Which solvable potential comes closest to a Coulomb potential with a Gaussian core in two dimensions?

In the continuum in two dimensions, H = −½∇² + V(r) in atomic units, with V(r) = −1/r + 2e^(−r²). With n radial nodes, bound the levels (n = 0, m = 0), (n = 0, |m| = 1), (n = 1, m = 0) and (n = 2, m = 0) by pointwise comparison with solvable potentials. Errors, in brackets, are relative to the binding energy.

Bounds are rounded outwards (lower ones down, upper ones up). Errors and the gap come from the printed numbers.

Let U be V plus the centrifugal term. If U − W ≥ c everywhere, min–max puts each level above c plus W's level, and U − W ≤ c puts it below. Each c is proved in interval arithmetic, for rounded parameters. Only some of the forms tried are listed. On each side the last is the best, leaving aside any that barely improves on a simpler one. Errors are measured from the middle of the node count's interval.

For n = 0, m = 0, U = −1/r + 2e^(−r²) − 0.125/r², and a validated node count gives −0.6244 < E < −0.6243.
- The Eckart form, W = ½[s(s − 1)α²/sinh²(αr) − bα coth(αr)], has the level ½[−b²/(2n + 2s)² − α²(n + s)²] if b > 2α(n + s)². With α = 2.8, s = 0.5 and b = 2.12: W = −0.98/sinh²(2.8r) − 2.968 coth(2.8r) and U − W ≥ 2.4474, tightest at r ≈ 0.17 and 1.7. Adding ½[−(2.12/1)² − 1.4²] ≈ −3.2272 gives E ≥ −0.780 (25%).
- The pseudoharmonic form, W = ½[s(s − 1)/r² + b²r²], has the level ½[b(4n + 2s + 1)]. With s = 1.14 and b = 0.171: W = 0.0798/r² + 0.0146205r² and U − W ≤ −0.4807, tightest at r ≈ 0.96 and 3.4. Adding ½[0.171·3.28] ≈ 0.2804 gives E ≤ −0.200 (68%).
- The Kratzer form, W = ½[s(s − 1)/r² − b/r], has the level ½[−b²/(2n + 2s)²]. With s = 2.27 and b = 3.77: W = 1.44145/r² − 1.885/r and U − W ≤ 0.1251, tightest at r ≈ 3.5. Adding ½[−(3.77/4.54)²] ≈ −0.3448 gives E ≤ −0.219 (65%).
- Eckart, with α = 2.1, s = 0.5 and b = 2: W = −0.55125/sinh²(2.1r) − 2.1 coth(2.1r) and U − W ≤ 2.1061, tightest at r ≈ 0.41 and ∞. Adding ½[−(2/1)² − 1.05²] ≈ −2.5513 gives E ≤ −0.445 (29%).
The gap is 54%. This is how far the two best curves lie from U:
r | 0.072 | 0.24 | 0.69 | 1.6 | 2.9
probability inside r | 2% | 15% | 50% | 85% | 98%
Eckart, below | 0.250 | 0.037 | 0.264 | 0.003 | 0.161
Eckart, above | 0.194 | 0.046 | 0.094 | 0.518 | 0.365

For n = 0, |m| = 1, U = −1/r + 2e^(−r²) + 0.375/r², and a validated node count gives −0.1693 < E < −0.1692.
- Kratzer, with s = 1.49 and b = 1.77: W = 0.36505/r² − 0.885/r and U − W ≥ −0.0406, tightest at r ≈ 2.5. Adding ½[−(1.77/2.98)²] ≈ −0.1764 gives E ≥ −0.217 (28%).
- The Morse form, W = ½[α²b²(e^(−2α(r − s)) − 2e^(−α(r − s)))], has the level ½[−α²(b − n − ½)²] if b > n + ½, on the whole line, which only lowers it. With α = 0.83, s = 2.02 and b = 0.799: W = 0.21989722445[e^(−1.66(r − 2.02)) − 2e^(−0.83(r − 2.02))] and U − W ≥ −0.1512, tightest at r ≈ 1.9 and 4.5. Adding ½[−(0.83·0.299)²] ≈ −0.0308 gives E ≥ −0.182 (7.5%).
- Pseudoharmonic, with s = 1.59 and b = 0.105: W = 0.46905/r² + 0.0055125r² and U − W ≤ −0.3384, tightest at r ≈ 0.86 and 4.6. Adding ½[0.105·4.18] ≈ 0.2195 gives E ≤ −0.118 (30%).
- Kratzer, with s = 2.43 and b = 3.32: W = 1.73745/r² − 1.66/r and U − W ≤ 0.08, tightest at r ≈ 4.1. Adding ½[−(3.32/4.86)²] ≈ −0.2333 gives E ≤ −0.153 (9.6%).

For n = 1, m = 0, U = −1/r + 2e^(−r²) − 0.125/r², and a validated node count gives −0.1632 < E < −0.1631.
- Coulomb, with s = 0.5 and b = 2: W = −0.125/r² − 1/r and U − W ≥ 0, tightest at r = ∞. Adding ½[−(2/3)²] ≈ −0.2222 gives E ≥ −0.223 (37%).
- Oscillator, with s = 0.5 and b = 0.0365: W = −0.125/r² + 0.000666125r² and U − W ≤ −0.165, tightest at r ≈ 9.1. Adding ½[0.0365·6] ≈ 0.1095 gives E ≤ −0.055 (66%).
- Kratzer, with s = 1.88 and b = 2.44: W = 0.8272/r² − 1.22/r and U − W ≤ 0.0128, tightest at r ≈ 1.1 and 8.7. Adding ½[−(2.44/5.76)²] ≈ −0.0897 gives E ≤ −0.076 (53%).

For n = 2, m = 0, U = −1/r + 2e^(−r²) − 0.125/r², and a validated node count gives −0.06662 < E < −0.06661.
- Coulomb, with s = 0.5 and b = 2: W = −0.125/r² − 1/r and U − W ≥ 0, tightest at r = ∞. Adding ½[−(2/5)²] ≈ −0.08000 gives E ≥ −0.0800 (20%).
- Oscillator, with s = 0.5 and b = 0.00802: W = −0.125/r² + 0.0000321602r² and U − W ≤ −0.06009, tightest at r ≈ 25. Adding ½[0.00802·10] ≈ 0.04010 gives E ≤ −0.0199 (70%).
- Kratzer, with s = 1.8 and b = 2.22: W = 0.72/r² − 1.11/r and U − W ≤ 0.00358, tightest at r ≈ 1.0 and 15. Adding ½[−(2.22/7.6)²] ≈ −0.04266 gives E ≤ −0.0390 (41%).

By these comparisons, the step from (n = 0, |m| = 1) up to (n = 1, m = 0) is between −0.07 and 0.11, which leaves their order open.